Bazley's matrices for the lowest Pᵉ state of two particles of masses 5/4 and 1 around a charge 6

In the continuum, with a fixed nucleus, in units of 1/6 bohr and 36 hartree,
H = 0.4p₁² + p₂²/2 − 1/r₁ − 1/r₂ + 1/(6r₁₂).
Bound E, the bottom of the spectrum with L = 1 and even parity.

Final and intermediate bounds are rounded outwards (lower ones down, upper ones up), with their coefficients rounded in the safe direction. Gaps come from the printed bounds.

1. No repulsion. The lowest Pᵉ levels Eₖ are −9/32 (2p2p), −61/288 (2p3p), −7/36 (3p2p) and −3/16 (2p4p), with the continuum at −5/32, so E ≥ −0.28125. The radial functions, before normalizing, are
2p of particle 1: r·e^(−5r/8); 3p of particle 1: (24r − 5r²)e^(−5r/12); 2p of particle 2: r·e^(−r/2); 3p of particle 2: (6r − r²)e^(−r/3).

2. The matrix B of r₁₂. With x < y the two radii, r₁₂'s Legendre series contains (x²/(3y) + y)P₀ and (x⁴/(7y³) − x²/(3y))P₂. Call the radial integrals Dₖ. For example, particle 1's 2p cloud, spherically averaged, lies at a mean distance r + 6.4/r − (6.4/r + 4 + r + 5r²/48)e^(−5r/4) from a point at radius r.
B₁₁ = D₀ − D₂/5 ≈ 6.531203, with D₀ ≈ 6.418963, D₂ ≈ −0.561200
B₁₂ = D₀ − D₂/5 ≈ −1.472767, with D₀ ≈ −1.470348, D₂ ≈ 0.012095
B₂₂ = D₀ − D₂/5 ≈ 13.24999, with D₀ ≈ 13.16065, D₂ ≈ −0.44668
B₁₃ = D₀ − D₂/5 ≈ −1.003814, with D₀ ≈ −0.9835616, D₂ ≈ 0.1012626
B₂₃ = D₀ − D₂/5 ≈ −0.1405707, with D₀ ≈ −0.15524492, D₂ ≈ −0.07337130
B₃₃ = D₀ − D₂/5 ≈ 11.34800, with D₀ ≈ 11.21082, D₂ ≈ −0.68590

3. Projecting the repulsion. On any span of these states, 1/(6r₁₂) ≥ B⁻¹/6 by Cauchy–Schwarz, while states outside it keep at least the next bare level. With 2p2p alone, B₁₁ ≤ 6.5313 gives E ≥ min(−9/32 + 1/(6·6.5313), −61/288) ≥ −0.25574.
For more states, let M = 6B + diag(1/(Eₖ − e)). By Sylvester's law of inertia, the projected operator has as many levels below e as there are Eₖ < e, less the number of M's negative pivots. Each M below comes from the rounded B, and its pivots have the same signs with the exact B.
With 2p3p added, at e = −0.25523, above one bare level, M ≈ [0.755243, −8.836602; −8.836602, 102.52844] has pivots 0.76, −0.86. So E ≥ −0.25523.
With 3p2p added, at e = −0.25493, above one bare level, M ≈ [1.193297, −8.836602, −6.022884; −8.836602, 102.68864, −0.8434242; −6.022884, −0.8434242, 84.62087] has pivots 1.19, 37.3, −1.22. So E ≥ −0.25493.
Likewise, at e = −0.19876, above two bare levels, M ≈ [27.064536, −8.836602, −6.022884; −8.836602, 2.84548, −0.8434242; −6.022884, −0.8434242, 299.80788] has pivots 27.1, −0.040, 497, so the second Pᵉ level is at least −0.19876.

4. A trial state. Couple the orbitals r·e^(−4r) (p) and r·e^(−3r) (p), which have ⟨p²⟩ = 16 and 9, and ⟨1/r⟩ = 2 and 3/2.
The first has the potential 1/r − (1/r + 6 + 16r + 64r²/3)e^(−8r), which over the second's radial density 324r⁴e^(−6r) gives F⁰ ≈ 3/2 − 0.05060392 − 0.08674957 − 0.08261864 − 0.04721065 ≈ 1.2328172. Slater's other integral is F² ≈ 0.5717734, and 1/r₁₂ gives F⁰ − F²/5 ≈ 1.118463.
Multiplying the exponents by t gives ⟨H⟩ ≤ 10.9t² − 3.313589t, whose minimum at t ≈ 0.1520 proves E ≤ −0.25183.

Result: −0.25493 ≤ E ≤ −0.25183. Relative to the trial energy's rise above step 1, 0.02942, the gaps are 13.3% (one state), 11.6% (two states) and 10.5% (three states). Removing the outer particle within this sector takes between 3.44 and 3.56 hartrees.

Second case. With a fixed nucleus, in units of 1/10 bohr and 100 hartree,
H = 0.4p₁² + p₂²/2 − 1/r₁ − 1/r₂ + 1/(10r₁₂).

1. No repulsion. As in the last case.

2. The matrix B of r₁₂. As in the last case.

3. Projecting the repulsion. On any span of these states, 1/(10r₁₂) ≥ B⁻¹/10 by Cauchy–Schwarz, while states outside it keep at least the next bare level. With 2p2p alone, B₁₁ ≤ 6.5313 gives E ≥ min(−9/32 + 1/(10·6.5313), −61/288) ≥ −0.26594.
For more states, let M = 10B + diag(1/(Eₖ − e)).
With 2p3p added, at e = −0.26560, above one bare level, M ≈ [1.414266, −14.727670; −14.727670, 151.08918] has pivots 1.41, −2.28. So E ≥ −0.26560.
With 3p2p added, at e = −0.26540, above one bare level, M ≈ [2.220547, −14.727670, −10.038140; −14.727670, 151.15855, −1.4057070; −10.038140, −1.4057070, 127.57333] has pivots 2.22, 53.5, −4.23. So E ≥ −0.26540.
Likewise, at e = −0.20402, above two bare levels, M ≈ [52.363694, −14.727670, −10.038140; −14.727670, 4.05691, −1.4057070; −10.038140, −1.4057070, 217.91258] has pivots 52.4, −0.085, 426, so the second Pᵉ level is at least −0.20402.

4. A trial state. Couple the orbitals r·e^(−5r) (p) and r·e^(−4r) (p), which have ⟨p²⟩ = 25 and 16, and ⟨1/r⟩ = 5/2 and 2.
The first has the potential 1/r − (1/r + 15/2 + 25r + 125r²/3)e^(−10r), which over the second's radial density (4096r⁴/3)e^(−8r) gives F⁰ ≈ 2 − 0.07804 − 0.13006 − 0.12043 − 0.06690 = 1.60457. Slater's other integral is F² ≈ 0.75685, and 1/r₁₂ gives F⁰ − F²/5 ≈ 1.45320.
Multiplying the exponents by t gives ⟨H⟩ ≤ 18t² − 4.354680t, whose minimum at t ≈ 0.1210 proves E ≤ −0.26337.

Result: −0.2654 ≤ E ≤ −0.26337. Relative to the trial energy's rise above step 1, 0.01788, the gaps are 14.4% (one state), 12.5% (two states) and 11.4% (three states). Removing the outer particle within this sector takes between 10.71 and 10.92 hartrees.

Third case. With a fixed nucleus, in units of 1/20 bohr and 400 hartree,
H = 0.4p₁² + p₂²/2 − 1/r₁ − 1/r₂ + 1/(20r₁₂).

1. No repulsion. As in the last case.

2. The matrix B of r₁₂. As in the last case.

3. Projecting the repulsion. On any span of these states, 1/(20r₁₂) ≥ B⁻¹/20 by Cauchy–Schwarz, while states outside it keep at least the next bare level. With 2p2p alone, B₁₁ ≤ 6.5313 gives E ≥ min(−9/32 + 1/(20·6.5313), −61/288) ≥ −0.273595.
For more states, let M = 20B + diag(1/(Eₖ − e)).
With 2p3p added, at e = −0.273410, above one bare level, M ≈ [3.073040, −29.455340; −29.455340, 281.23240] has pivots 3.07, −1.10. So E ≥ −0.273410.
With 3p2p added, at e = −0.273302, above one bare level, M ≈ [4.806244, −29.455340, −20.076280; −29.455340, 281.26090, −2.8114140; −20.076280, −2.8114140, 239.64109] has pivots 4.81, 101, −1.44. So E ≥ −0.273302.
Likewise, at e = −0.207921, above two bare levels, M ≈ [116.986891, −29.455340, −20.076280; −29.455340, 7.57009, −2.8114140; −20.076280, −2.8114140, 301.16294] has pivots 117, 0.15, −105, so the second Pᵉ level is at least −0.207921.

4. A trial state. Couple the orbitals r·e^(−5r) (p) and r·e^(−4r) (p), which have ⟨p²⟩ = 25 and 16, and ⟨1/r⟩ = 5/2 and 2.
The first has the potential 1/r − (1/r + 15/2 + 25r + 125r²/3)e^(−10r), which over the second's radial density (4096r⁴/3)e^(−8r) gives F⁰ ≈ 2 − 0.07804 − 0.13006 − 0.12043 − 0.06690 = 1.60457. Slater's other integral is F² ≈ 0.75685, and 1/r₁₂ gives F⁰ − F²/5 ≈ 1.45320.
Multiplying the exponents by t gives ⟨H⟩ ≤ 18t² − 4.427340t, whose minimum at t ≈ 0.1230 proves E ≤ −0.272240.

Result: −0.273302 ≤ E ≤ −0.272240. Relative to the trial energy's rise above step 1, 0.00901, the gaps are 15.0% (one state), 13.0% (two states) and 11.8% (three states). Removing the outer particle within this sector takes between 46.39 and 46.83 hartrees.